Which operators carry a lower bound: 6 electrons in 5 orbitals of selenoformaldehyde with its C–Se bond stretched to 2.50 Å

Selenoformaldehyde (CH₂Se, SMILES C=[Se]), with its C–Se bond stretched from 1.74 to 2.50 Å. It lies in the yz plane. We keep 6 electrons in 5 localized RHF/def2-SVP orbitals, and freeze the other 36. Filled in the mean field: 1 = σ(C–Se), 2 = px(Se), 3 = py(Se). Empty: 4 = σ*(C–Se), 5 = px(C).

Let a_p and b_p remove an up and a down electron from orbital p, and E_pq = a_p†a_q + b_p†b_q. Then H = Σ h_pq E_pq + ½ Σ (pq|rs) (E_pq E_rs − δ_qr E_ps) is defined by these rounded integrals, with h_pq = h_qp and (pq|rs) = (qp|rs) = (rs|pq). Any others are set to zero. That can drop small repulsion integrals, apart from their mean field, which we add to h. With that and the rounding, this H is only a model of the active space. Energies are in millihartree.
h11 = −2155, h22 = −1937, h33 = −1944, h44 = −1929, h55 = −1708, h14 = 79, h25 = 41
(11|11) = 562, (11|22) = 275, (11|33) = 260, (11|44) = 367, (11|55) = 476, (22|22) = 391, (22|33) = 359, (22|44) = 348, (22|55) = 232, (33|33) = 421, (33|44) = 353, (33|55) = 207, (44|44) = 401, (44|55) = 300, (55|55) = 568
(12|12) = 11, (13|13) = 6, (14|14) = 90, (15|15) = 50, (23|23) = 22, (24|24) = 20, (25|25) = 34, (34|34) = 21, (35|35) = 2, (45|45) = 13
(11|14) = 110, (11|25) = 52, (22|14) = −47, (22|25) = −47, (33|14) = −57, (33|25) = −44, (44|14) = −18, (44|25) = −17, (55|14) = 121, (55|25) = 80
(12|15) = 16, (12|24) = −9, (12|45) = 9, (13|34) = −10, (14|25) = 43, (15|24) = 3, (15|45) = 23, (23|35) = −6, (24|45) = −3

E₀ is the lowest energy of this finite-basis H for 6 electrons with total spin 0. ⟨H⟩ is linear in the moments γ_pq = ⟨E_pq⟩ and Γ(pq|rs) = ⟨E_pq E_rs⟩ − δ_qr γ_ps, the spin-free one- and two-electron reduced density matrices (RDMs). As H is real, we can take the state to be real, with γ_pq = γ_qp and Γ(pq|rs) = Γ(rs|pq) = Γ(qp|sr). Minimizing ⟨H⟩ over all values of the moments that meet a chosen set of necessary conditions is a semidefinite program, and gives a lower bound (the variational 2-RDM method, or bootstrap).

Our operators are the excitations E_pq, the triplet excitations M_pq = √6 b_p†a_q, the singlet pairs S_pq = b_q a_p + b_p a_q, the triplet pairs T_pq = √6 a_q a_p, the hole pairs S† and T†, and c_p = √2 a_p and c†. The square roots only clear fractions. Averaging a state over all directions of its spin leaves γ and Γ unchanged, so we always do so, for trial states too. Then γ and Γ determine the averages of our operators' products. Normal ordering gives
⟨E_pq†E_rs⟩ = δ_pr γ_qs + Γ(qp|rs)
⟨M_pq†M_rs⟩ = 3δ_pr γ_qs − Γ(qp|rs) − 2Γ(qs|rp)
⟨S_pq†S_rs⟩ = Γ(pr|qs) + Γ(ps|qr)
⟨T_pq†T_rs⟩ = Γ(pr|qs) − Γ(ps|qr)
For holes, add 2δ_pq w_rs + 2δ_rs w_pq − δ_ps w_rq − δ_rq w_ps to each Γ(pq|rs), where w = δ − γ.

The N-representability conditions that we impose are:
- Sum rules, two for the number of electrons and one for the total spin: R = Σ γ_pp − 6, R_pq = Σ_r Γ(pq|rr) − 5γ_pq and V_pq = Σ_r Γ(pr|rq) + γ_pq are zero.
- Box bounds: 0 ≤ γ_pp ≤ 2, 0 ≤ Γ(pp|qq) ≤ 4, and any other γ is within ±1 and Γ within ±2.
- ⟨A†A⟩ ≥ 0 for each single operator A above.
- The square O†O has ⟨O†O⟩ ≥ 0 for every real combination O of the operators in a chosen basis, so that their moment matrix ⟨A†B⟩ is positive semidefinite. It has a block for each type of operator, and the constant 1 counts as type E. Complete blocks give the P (S, T), Q (S†, T†) and G (E, M) conditions.

This H is small enough to diagonalize, so we do that first. To make a trial state, we take the main kets of the exact lowest state, and optimize and round their amplitudes. This trial state, which we don't normalize, gives an upper bound. In its kets, pq creates the singlet pair a_p†b_q† + a_q†b_p†, and pp creates a_p†b_p†.
ψ = 50|11 22 33⟩ + 26|11 25 33⟩ − 18|14 25 33⟩ − 10|11 33 55⟩ − 9|14 22 33⟩ − 7|15 24 33⟩ − 6|22 33 44⟩ + 4|14 33 55⟩ − 3|22 33 55⟩ − 3|25 33 44⟩ + 3|33 44 55⟩
Its energy is U ≈ −7269.116, and its correlation energy, counted from its first ket, is 69. The orbitals hold 1.75, 1.49, 2.00, 0.25 and 0.51 electrons. By the gap we mean U minus the lower bound, and by a gain or loss a rise or fall of the lower bound. We also use E₀ to judge our progress and decide when to stop.

We start with all 111 operators in the basis. The bound is then −7276.58, and the gap is 7.46. Adding the T1 and T2 conditions as well, ⟨O†O + OO†⟩ ≥ 0 for every cubic O, would leave 1.899. The question is which of our operators the bound needs, if we let the gap grow to a limit of about 42. Choices are made before rounding, and ties or very near ties are broken arbitrarily. Gains, losses and computed bounds follow from the rounded gaps, so a very small gain or loss shows as zero. Moments, matrix entries, weights and other diagnostics are each rounded from unrounded values, so they can disagree in the last digits, or show as zero when small. Numbers are computed in floating point unless they are called proved. Proved bounds are rounded outwards, and the windows between them come from the printed numbers, as do percentages. By the minimizer we mean the optimal moments, taken near their analytic centre if they aren't unique.

Leaving aside the smallest blocks:
block | operators | gap without it | gap with no other block
E | 26 | 295.7 | 55.9
M | 25 | 10.28 | 815
S | 15 | 9.09 | 1639
S† | 15 | 16.57 | 1357
T | 10 | 7.46 | 3728
T† | 10 | 7.97 | 3708

The dual solution is a certificate: it writes ⟨H⟩ as the bound plus nonnegative terms, such as weighted squares. A term's slack is its value in ψ, so the slacks add up to the gap and show where the bound, or ψ, falls short. In a tight certificate, an operator's square can therefore have a large weight only if the operator nearly annihilates ψ. A certificate's split into squares isn't unique, so squares that we quote in different places can come from different splits.

These are some of the certificate's main squares:
weight | operator | slack
146 | E55 + 0.93 E14 + 0.83 E11 − 1.82 + … | 1.6
43 | S11† + 0.18 S44† + 0.13 S55† − 0.11 S14† + … | 0.3
16 | M25 + 0.71 M11 + 0.44 M22 − 0.3 M41 + … | 0.3
14 | E54 + 0.68 E21 + 0.56 E51 − 0.54 E24 + … | 0.4
5.8 | T15† + 0.63 T24† − 0.46 T45† − 0.14 T12† | 0.8
To see why S11† and S44† go together, note that S11†|22 33 44⟩ = S44†|11 22 33⟩. These kets have amplitudes −6 and 50 in ψ, so they cancel in S11† + 0.12 S44†. Its square averages to 0.010 in ψ, against 0.055 for S11† alone.
Note that M25|11 33 55⟩ = M22|11 25 33⟩. These kets have amplitudes −10 and 26 in ψ, so they cancel in M25 + 0.38 M22. Its square averages to 0.078 in ψ, against 0.22 for M25 alone.
Note that E21|11 25 33⟩ = −E51|11 22 33⟩. These kets have amplitudes 26 and 50 in ψ, so they cancel in E21 + 0.52 E51. Its square averages to 0.39 in ψ, against 0.54 for E21 alone.

Losses from leaving out sum rules instead: the R_pp → 0.00; the other R_pq → 0.00; the spin rules → 1.96; all but R → 2.09.

We first remove the whole of blocks T, c and c†, which leaves a gap of 7.46. We then try removing each operator in turn, and drop E13, E23, E31, E32, E33, E34, E35, E43, E53, M12, M13, M14, M15, M21, M23, M24, M31, M33, M34, M42, M43, M44, M45, M51, M53, M54, S12, S13, S15, S23, S24, S34, S35, S45, S45†, T12†, T13†, T23†, T34† and T35†, which add little. That leaves a gap of 7.56. From here we remove one operator at a time. Removing an operator is like adding an infinite ε to its diagonal entry in the moment matrix. As ε grows, the bound falls at the rate Z, the operator's diagonal entry in the certificate's Gram matrix. But Z shrinks as other operators take over, at first over the range r = −Z/(dZ/dε). So Zr is a rough guide to the loss. It is usually too low, and far too low if the others can't take over fully. One extra solve gives Z and r for every operator, from the interior-point solver's Hessian on the central path at a barrier weight of gap/200. The first time, we try every removal by solving again. After that we try the four with the least Zr, five at random, and those that lost least when last tried. We take the one that loses least, and the tables show it with a random sample of the others that we tried.

Next we remove these, with the gap after each: M55 → 7.64; M52 → 7.70.

With 49 operators left, the gap is 7.70. We try 9 removals.
operator | Z | r | Zr | loss
E12 | 5.8 | 0.054 | 0.31 | 0.47
E22 | 2.0 | 0.054 | 0.11 | 0.29
M11 | 8.2 | 0.25 | 2.1 | 3.76
M32 | 0.89 | 0.15 | 0.13 | 0.16
M35 | 9.3 | 0.049 | 0.46 | 0.16
S22 | 0.34 | 0.58 | 0.20 | 0.27
S33 | 0.052 | 2.2 | 0.11 | 0.15
S44 | 6.0 | 0.12 | 0.72 | 1.10
S12† | 16 | 0.30 | 4.8 | 9.23
We remove S33, which takes a singlet pair from py(Se).
The new minimizer has Γ(34|34) = −0.1411 (0.00 in ψ; coefficient 21 in ⟨H⟩, counting every term with this moment), Γ(24|24) = −0.0857 (0.00 in ψ; coefficient 20 in ⟨H⟩), Γ(14|14) = −0.2156 (−0.187 in ψ; coefficient 90 in ⟨H⟩), Γ(11|11) = 1.542, Γ(12|12) = 0.028, Γ(13|13) = 0.022, Γ(22|22) = 1.11, Γ(23|23) = 0.015, Γ(33|33) = 1.95 and Γ(44|44) = 0.04472. For O = S44 + 0.14 S11 + 0.07 S22 + 0.07 S33,
⟨O†O⟩ = 2Γ(44|44) + 0.0392Γ(11|11) + 0.0098Γ(22|22) + 0.0098Γ(33|33) + 0.56Γ(14|14) + 0.28Γ(24|24) + 0.28Γ(34|34) + 0.0392Γ(12|12) + 0.0392Γ(13|13) + 0.0196Γ(23|23) = 0.1799 (diagonal) − 0.1820 (cross terms) = −0.0021, against 0.033 in ψ.

With 48 operators left, the gap is 7.85. We try 12 removals, and show 8.
operator | Z | r | Zr | loss
E45 | 2.4 | 0.083 | 0.20 | 0.27
M25 | 14 | 0.32 | 4.5 | 4.14
M32 | 0.80 | 0.15 | 0.12 | 0.15
M35 | 8.5 | 0.048 | 0.41 | 0.15
S22 | 0.30 | 0.54 | 0.16 | 0.23
S33† | 31 | 0.18 | 5.6 | 164.8
T24† | 2.8 | 0.27 | 0.76 | 0.23
T45† | 1.4 | 0.44 | 0.62 | 0.23
We remove M32, which moves an electron from px(Se) to py(Se) and flips its spin.
The new minimizer has Γ(35|53) = −0.41 (−0.51 in ψ; coefficient 2 in ⟨H⟩) and γ55 = 0.491 (0.511 in ψ). For A = M35 and B = M32,
⟨A†A⟩ = 3γ55 − 2Γ(33|55) − Γ(35|53) = 0
⟨A†B⟩ = 3γ25 − Γ(23|35) − 2Γ(25|33) = −0.048, ⟨B†B⟩ = 3γ22 − 2Γ(22|33) − Γ(23|32) = 0.10
So O = A + 0.4B has ⟨O†O⟩ = −0.022, against 0 in ψ.

Next we remove M35, which leaves a gap of 8.00.

With 46 operators left, the gap is 8.00. We try 10 removals, and show 8.
operator | Z | r | Zr | loss
E42 | 1.5 | 0.13 | 0.20 | 0.18
E45 | 1.9 | 0.084 | 0.16 | 0.18
M25 | 13 | 0.37 | 4.8 | 3.99
M41 | 1.5 | 1.9 | 2.9 | 3.98
S22 | 0.29 | 0.57 | 0.17 | 0.21
S15† | 17 | 0.057 | 1.0 | 5.21
T24† | 2.8 | 0.25 | 0.70 | 0.27
T45† | 1.4 | 0.40 | 0.56 | 0.27
We remove E42, which moves an electron from px(Se) to σ*(C–Se). That makes E51 matter more: its loss rises from 2.00 to 5.30.
The new minimizer has Γ(12|54) = −0.10 (−0.06 in ψ; coefficient 18 in ⟨H⟩) and γ55 = 0.488 (0.511 in ψ). For A = E15, B = E12, C = E42 and D = E45,
⟨A†A⟩ = γ55 + Γ(15|51) = 0.012
⟨A†B⟩ = γ25 + Γ(12|51) = −0.024, ⟨B†B⟩ = γ22 + Γ(12|21) = 0.291
⟨A†C⟩ = Γ(15|24) = 0.058, ⟨B†C⟩ = Γ(12|24) = 0.389, ⟨C†C⟩ = γ22 + Γ(24|42) = 1.27
⟨A†D⟩ = Γ(15|54) = 0.031, ⟨B†D⟩ = Γ(12|54) = −0.100, ⟨C†D⟩ = γ25 + Γ(24|45) = 0.459, ⟨D†D⟩ = γ55 + Γ(45|54) = 0.51
So O = A + 0.9B − 0.5C + 0.5D has ⟨O†O⟩ = −0.047, against 0.013 in ψ.

With 45 operators left, the gap is 8.18. We try 14 removals, and show 5.
operator | Z | r | Zr | loss
E45 | 0.090 | 0.50 | 0.045 | 0.12
M11 | 7.4 | 0.23 | 1.7 | 3.62
S14 | 1.9 | 0.15 | 0.29 | 0.67
S22 | 0.49 | 0.92 | 0.45 | 1.11
T45† | 1.6 | 0.39 | 0.62 | 0.38
We remove E45, which moves an electron from px(C) to σ*(C–Se).
The new minimizer has γ55 = 0.488 (0.511 in ψ). For A = E15, B = E45, C = E51 and D = E54,
⟨A†A⟩ = γ55 + Γ(15|51) = 0.0094
⟨A†B⟩ = Γ(15|54) = 0.0516, ⟨B†B⟩ = γ55 + Γ(45|54) = 0.51
⟨A†C⟩ = Γ(15|15) = −0.0761, ⟨B†C⟩ = Γ(15|45) = 0.007, ⟨C†C⟩ = γ11 + Γ(15|51) = 1.28
⟨A†D⟩ = Γ(15|45) = 0.0071, ⟨B†D⟩ = Γ(45|45) = 0.031, ⟨C†D⟩ = γ14 + Γ(15|54) = −0.358, ⟨D†D⟩ = γ44 + Γ(45|54) = 0.29
So O = A − 0.1B + 0.1C + 0.1D has ⟨O†O⟩ = −0.0018, against 0.021 in ψ.

Next we remove E12, which leaves a gap of 8.42.

With 43 operators left, the gap is 8.42. We try 10 removals, and show 7.
operator | Z | r | Zr | loss
E14 | 126 | 1.2 | 151 | 188.0
E52 | 6.0 | 7.9 | 47 | 74.1
S14 | 2.2 | 0.18 | 0.40 | 0.99
S25† | 2.2 | 0.16 | 0.35 | 24.7
S34† | 25 | 0.13 | 3.3 | 8.71
T15† | 6.9 | 0.079 | 0.55 | 0.23
T45† | 1.4 | 0.35 | 0.49 | 0.23
We remove T15†, which puts a triplet pair into σ(C–Se) and px(C).
The new minimizer has Γ(11|55) = 0.68 (0.80 in ψ) and Γ(14|52) = 0.06 (−0.01 in ψ; coefficient 86 in ⟨H⟩). For A = T15†, B = T24† and C = T45†,
⟨A†A⟩ = 6 − 3γ11 − 3γ55 + Γ(11|55) − Γ(15|51) = 0.462
⟨A†B⟩ = Γ(12|54) − Γ(14|52) = −0.171, ⟨B†B⟩ = 6 − 3γ22 − 3γ44 + Γ(22|44) − Γ(24|42) = 1.11
⟨A†C⟩ = −3γ14 + Γ(14|55) − Γ(15|54) = 0.887, ⟨B†C⟩ = 3γ25 + Γ(24|45) − Γ(25|44) = 1.36, ⟨C†C⟩ = 6 − 3γ44 − 3γ55 + Γ(44|55) − Γ(45|54) = 4.04
So O = A + 0.7B − 0.4C has ⟨O†O⟩ = −0.058, against 0.19 in ψ.

Next we remove these, with the gap after each: T24† → 8.65; T45† → 8.65.

With 40 operators left, the gap is 8.65. We try 10 removals, and show 6.
operator | Z | r | Zr | loss
E22 | 4.0 | 0.064 | 0.26 | 0.71
E24 | 8.3 | 0.12 | 1.0 | 3.01
S11 | 0.67 | 1.1 | 0.74 | 1.82
S14 | 2.5 | 0.21 | 0.53 | 1.16
S12† | 16 | 0.29 | 4.6 | 11.51
S25† | 1.6 | 0.15 | 0.24 | 24.5
We remove E22, which counts the electrons in px(Se). That makes the constant matter more: its loss rises from 189.7 to 291.
The new minimizer has Γ(11|22) = 2.83 (2.69 in ψ) and Γ(22|44) = 0.38 (0.29 in ψ). For A = E11, B = E22, C = E44 and D = E55,
⟨A†A⟩ = γ11 + Γ(11|11) = 3.32
⟨A†B⟩ = Γ(11|22) = 2.834, ⟨B†B⟩ = γ22 + Γ(22|22) = 2.68
⟨A†C⟩ = Γ(11|44) = 0.281, ⟨B†C⟩ = Γ(22|44) = 0.380, ⟨C†C⟩ = γ44 + Γ(44|44) = 0.33
⟨A†D⟩ = Γ(11|55) = 0.706, ⟨B†D⟩ = Γ(22|55) = 0.373, ⟨C†D⟩ = Γ(44|55) = 0.288, ⟨D†D⟩ = γ55 + Γ(55|55) = 0.54
So O = A − B + C − D has ⟨O†O⟩ = −0.24, against 0.028 in ψ.

With 39 operators left, the gap is 9.36. We try 12 removals, and show 7.
operator | Z | r | Zr | loss
E15 | 19 | 0.067 | 1.3 | 1.10
E44 | 16 | 0.17 | 2.7 | 15.45
S14 | 2.9 | 0.21 | 0.61 | 1.33
S22 | 0.56 | 1.0 | 0.56 | 1.67
S25 | 3.9 | 0.21 | 0.82 | 1.49
S44 | 5.3 | 0.17 | 0.90 | 6.43
S25† | 2.4 | 0.12 | 0.29 | 24.7
We remove E15, which moves an electron from px(C) to σ(C–Se). That makes S55† matter more: its loss rises from 6.51 to 11.68.
The new minimizer has Γ(15|42) = −0.050 (0.00 in ψ; coefficient 6 in ⟨H⟩), γ55 = 0.46 (0.51 in ψ), Γ(24|42) = −0.28 (−0.23 in ψ; coefficient 20 in ⟨H⟩), γ44 = 0.29 and Γ(15|51) = −0.46. For O = E15 + 0.9 E24,
⟨O†O⟩ = [γ55 + Γ(15|51)] + 0.81[γ44 + Γ(24|42)] + 1.8Γ(15|42) = 0.000 + 0.008 − 0.090 = −0.082, against 0.030 in ψ.

With 38 operators left, the gap is 10.46. We try 11 removals, and show 7.
operator | Z | r | Zr | loss
E24 | 14 | 0.16 | 2.2 | 29.9
E52 | 6.4 | 7.4 | 47 | 84.1
M22 | 1.8 | 0.77 | 1.4 | 3.33
S14 | 6.7 | 0.76 | 5.1 | 12.13
S25 | 4.0 | 0.16 | 0.64 | 1.26
S25† | 4.2 | 0.12 | 0.50 | 32.8
S34† | 30 | 0.58 | 17 | 32.2
We remove S25, which takes a singlet pair from px(Se) and px(C).
The new minimizer has Γ(25|55) = −0.182 (−0.148 in ψ; coefficient 160 in ⟨H⟩), Γ(22|55) = 0.35 (0.46 in ψ), Γ(25|52) = 0.29 (0.39 in ψ; coefficient 34 in ⟨H⟩) and Γ(55|55) = 0.055. For O = S55 + 0.5 S25,
⟨O†O⟩ = 2Γ(55|55) + 0.25[Γ(22|55) + Γ(25|52)] + 2Γ(25|55) = 0.110 + 0.160 − 0.364 = −0.094, against 0.033 in ψ.

Next we remove S22, which leaves a gap of 14.28.

With 36 operators left, the gap is 14.28. We try 13 removals, and show 7.
operator | Z | r | Zr | loss
E11 | 104 | 0.30 | 31 | 373
E55 | 154 | 1.5 | 231 | 761
M11 | 8.0 | 0.26 | 2.1 | 4.82
M25 | 12 | 0.72 | 8.6 | 8.45
M41 | 1.7 | 3.2 | 5.4 | 7.61
S11 | 1.2 | 1.3 | 1.6 | 3.52
T25† | 1.6 | 0.14 | 0.22 | 23.9
We remove S11, which takes a singlet pair from σ(C–Se). That makes S55† matter more: its loss rises from 21.1 to 110.7.
The new minimizer has Γ(15|45) = −0.12 (0.01 in ψ; coefficient 46 in ⟨H⟩), Γ(11|11) = 1.58, Γ(11|14) = −0.46, Γ(11|44) = 0.29, Γ(14|41) = 0.13, Γ(15|15) = −0.14 and Γ(55|55) = 0.07. For O = S55 + 0.9 S14 + 0.3 S11,
⟨O†O⟩ = 2Γ(55|55) + 0.81[Γ(11|44) + Γ(14|41)] + 0.18Γ(11|11) + 3.6Γ(15|45) + 1.2Γ(15|15) + 1.08Γ(11|14) = 0.14 + 0.34 + 0.28 − 0.43 − 0.17 − 0.50 = −0.34, against 0.16 in ψ.

With 35 operators left, the gap is 17.80. We try 12 removals, and show 8.
operator | Z | r | Zr | loss
E11 | 106 | 0.46 | 49 | 383
M11 | 11 | 0.30 | 3.3 | 6.88
S44 | 0.93 | 0.16 | 0.15 | 3.63
S15† | 39 | 0.12 | 4.7 | 9.16
S35† | 6.6 | 0.70 | 4.6 | 20.0
S55† | 4.9 | 1.5 | 7.4 | 110.7
T14† | 14 | 0.026 | 0.36 | 23.9
T25† | 2.0 | 0.14 | 0.28 | 23.9
We remove S44, which takes a singlet pair from σ*(C–Se).
The new minimizer has Γ(45|45) = −1.01 (0.01 in ψ; coefficient 13 in ⟨H⟩), Γ(44|44) = 0 and Γ(55|55) = 0.09. For O = S44 + S55,
⟨O†O⟩ = 2Γ(44|44) + 2Γ(55|55) + 4Γ(45|45) = 0.00 + 0.18 − 4.04 = −3.86, against 0.19 in ψ.

Next we remove M22, which leaves a gap of 25.66.

With 33 operators left, the gap is 25.66. We try 9 removals, and show 8.
operator | Z | r | Zr | loss
E24 | 18 | 0.24 | 4.3 | 37.5
E44 | 7.2 | 0.17 | 1.2 | 21.3
M11 | 4.9 | 0.32 | 1.6 | 3.02
M25 | 6.4 | 0.58 | 3.7 | 3.96
M41 | 1.6 | 1.9 | 3.0 | 3.96
S24† | 11 | 0.56 | 6.2 | 12.7
T14† | 19 | 0.027 | 0.51 | 23.9
T25† | 1.6 | 0.19 | 0.30 | 23.9
We remove M11, which flips the spin in σ(C–Se).
The new minimizer has Γ(15|24) = −0.21 (0.03 in ψ; coefficient 6 in ⟨H⟩) and Γ(12|51) = −0.38 (−0.48 in ψ; coefficient 32 in ⟨H⟩). For A = M25, B = M11 and C = M41,
⟨A†A⟩ = 3γ55 − 2Γ(22|55) − Γ(25|52) = 0.21
⟨A†B⟩ = −Γ(11|25) − 2Γ(12|51) = −0.05, ⟨B†B⟩ = 3γ11 − 3Γ(11|11) = 0.57
⟨A†C⟩ = −Γ(14|25) − 2Γ(15|24) = 0.98, ⟨B†C⟩ = −3Γ(11|14) = 1.50, ⟨C†C⟩ = 3γ11 − 2Γ(11|44) − Γ(14|41) = 4.56
So O = A + 0.9B − 0.5C has ⟨O†O⟩ = −0.61, against 0.39 in ψ.

With 32 operators left, the gap is 28.68. We try 9 removals, and show 6.
operator | Z | r | Zr | loss
E44 | 7.9 | 0.24 | 1.9 | 22.9
E51 | 3.9 | 0.61 | 2.4 | 2.3
M25 | 6.4 | 0.31 | 2.0 | 0.94
S22† | 24 | 0.67 | 16 | 151.7
T14† | 22 | 0.020 | 0.44 | 24.0
T25† | 1.9 | 0.15 | 0.29 | 24.0
We remove M25, which moves an electron from px(C) to px(Se) and flips its spin.
The new minimizer has Γ(15|24) = −0.30 (0.03 in ψ; coefficient 6 in ⟨H⟩), γ11 = 1.76, γ55 = 0.489, Γ(11|44) = 0.27, Γ(14|25) = −0.63, Γ(14|41) = 0.23, Γ(22|55) = 0.46 and Γ(25|52) = 0.46. For O = M25 − 0.3 M41,
⟨O†O⟩ = [3γ55 − 2Γ(22|55) − Γ(25|52)] + 0.09[3γ11 − 2Γ(11|44) − Γ(14|41)] + 0.6[Γ(14|25) + 2Γ(15|24)] = 0.09 + 0.41 − 0.74 = −0.24, against 0.38 in ψ.

Next we remove these, with the gap after each: M41 → 29.62; S15† → 34.3.

Every removal that we try now would take the gap past our limit, so we stop. A check of all the removals shows that the cheapest, of S14, would raise it to 52.6. We end with these 29 operators, for which the bound is −7303.4 and the gap is 34.3:
Block E: 1, E11, E14, E21, E24, E25, E41, E44, E51, E52, E54, E55
Block S: S14, S55
Block S†: all but S15† and S45†
Block T†: T14†, T25†

Losses don't add. Two operators that can stand in for each other lose more together than the sum, and two that need each other lose less. We try a random 40 of the 269 pairs that share an orbital or a block. These are the three that lose most relative to the sum, the two that lose least, and three more at random:
A | B | without A | without B | without both
1 | E24 | 347 | 59.3 | 433
E14 | S11† | 288 | 214.3 | 656
E24 | E54 | 59.3 | 63.5 | 100.5
E25 | E55 | 195.6 | 801 | 883
E41 | E44 | 28.7 | 29.0 | 61.0
E52 | S35† | 109.8 | 35.3 | 182.8
E54 | S24† | 63.5 | 18.9 | 144.5
T14† | T25† | 23.9 | 23.9 | 23.9

For comparison, a greedy search upwards from an empty basis picks these, with the gap after each: S11†, S14†, S25† and S55† → 2633; S44† → 2369; S22† → 2166; S33† → 2000; E41, E52 and E55 → 1562; E11, E14 and E33 → 796; E22 → 542; E25 → 370; E12, E15 and E45 → 147.8; E54 → 110.6; the constant → 73.7; E42 → 52.3; E51 → 43.5; E24 → 36.3; E21 → 30.7; S13† and S34† → 25.20; S12† and S24† → 19.54; S45† → 17.53.

For a proof in whole numbers, we take the conditions that we chose, and leave out operators or split blocks wherever that loses little. We then search for whole numbers near their sum-of-squares certificate for 4⟨H⟩, by lattice reduction and simulated annealing, having found nothing good enough for 2⟨H⟩. Each Gram matrix Z below is given by its lower triangle. It is positive semidefinite, since in Gaussian elimination every pivot is positive, and so Σ Z_AB ⟨A†B⟩ ≥ 0.

1: 2485
E55: −1278 672
E11: −1127 579 527
E14: −945 501 474 511
E25: −479 254 203 150 109
E52: −275 146 133 134 48 37
E44: −194 95 73 24 48 12 32
E41: −181 99 82 76 38 22 12 16
Pivots: 2485, 15, 16, 2.7, 0.38, 0.61, 0.44, 0.19

E24: 128
E21: −36 71
E54: −36 36 47
E51: 12 40 20 33
Pivots: 128, 61, 26, 0.03

S55: 67
S14: 49 36
Pivots: 67, 0.16

S33†: 201
S11†: 6 174
S22†: 22 11 117
S14†: −20 −36 −18 58
S25†: −12 32 −42 24 37
S44†: 21 52 20 −32 −6 26
S55†: 2 50 10 −3 12 13 17
Pivots: 201, 174, 114, 47, 1.8, 0.07, 0.03

S12†: 138
S24†: −72 38
Pivots: 138, 0.43

S13†: 188
S34†: −112 169
Pivots: 188, 102

S23†: 268
S35†: −48 50
Pivots: 268, 41

T14†: 144
T25†: 12 4
Pivots: 144, 3

Single squares, with |O|² = O†O: 114|E15|² + 127|S15†|² + 47|T23†|²
Sum rules: −3541 R + 347 R11 − 232 R14 + 615 R22 − 256 R25 + 506 R33 + 737 R44 + 272 R55 − 98 V11 + 144 V14 − 67 V22 + 48 V25 − 66 V33 − 19 V44 + 24 V55
Subtract the averages of all these from 4⟨H⟩. For example, these coefficients of 4⟨H⟩ split as follows:
γ14: 632 = −1312 (E) + 640 (S†) + 1304 (sum rules)
Γ(11|14): 880 = 1112 (E) − 144 (S†) − 88 (sum rules)
Γ(11|25): 416 = 672 (E) − 256 (sum rules)
Γ(14|33): −456 = −224 (S†) − 232 (sum rules)
Γ(14|55): 968 = 1200 (E) − 232 (sum rules)
Γ(25|33): −352 = −96 (S†) − 256 (sum rules)
The remainder is −29187 − 19γ33 − Γ(11|33) + 2Γ(22|44) + Γ(44|55), which by the box bounds is at least −29229.
So E₀ ≥ −29229/4. The computed bound was −7303.4, so this shorter proof gives up 3.9.

With the trial state, we have proved −7307.3 ≤ E₀ ≤ −7269.1, a window of 38.2, or 55% of ψ's correlation energy. Our earlier diagonalization gave E₀ ≈ −7270.1, so the lower bound is off by 37.2 and the upper by 1.0.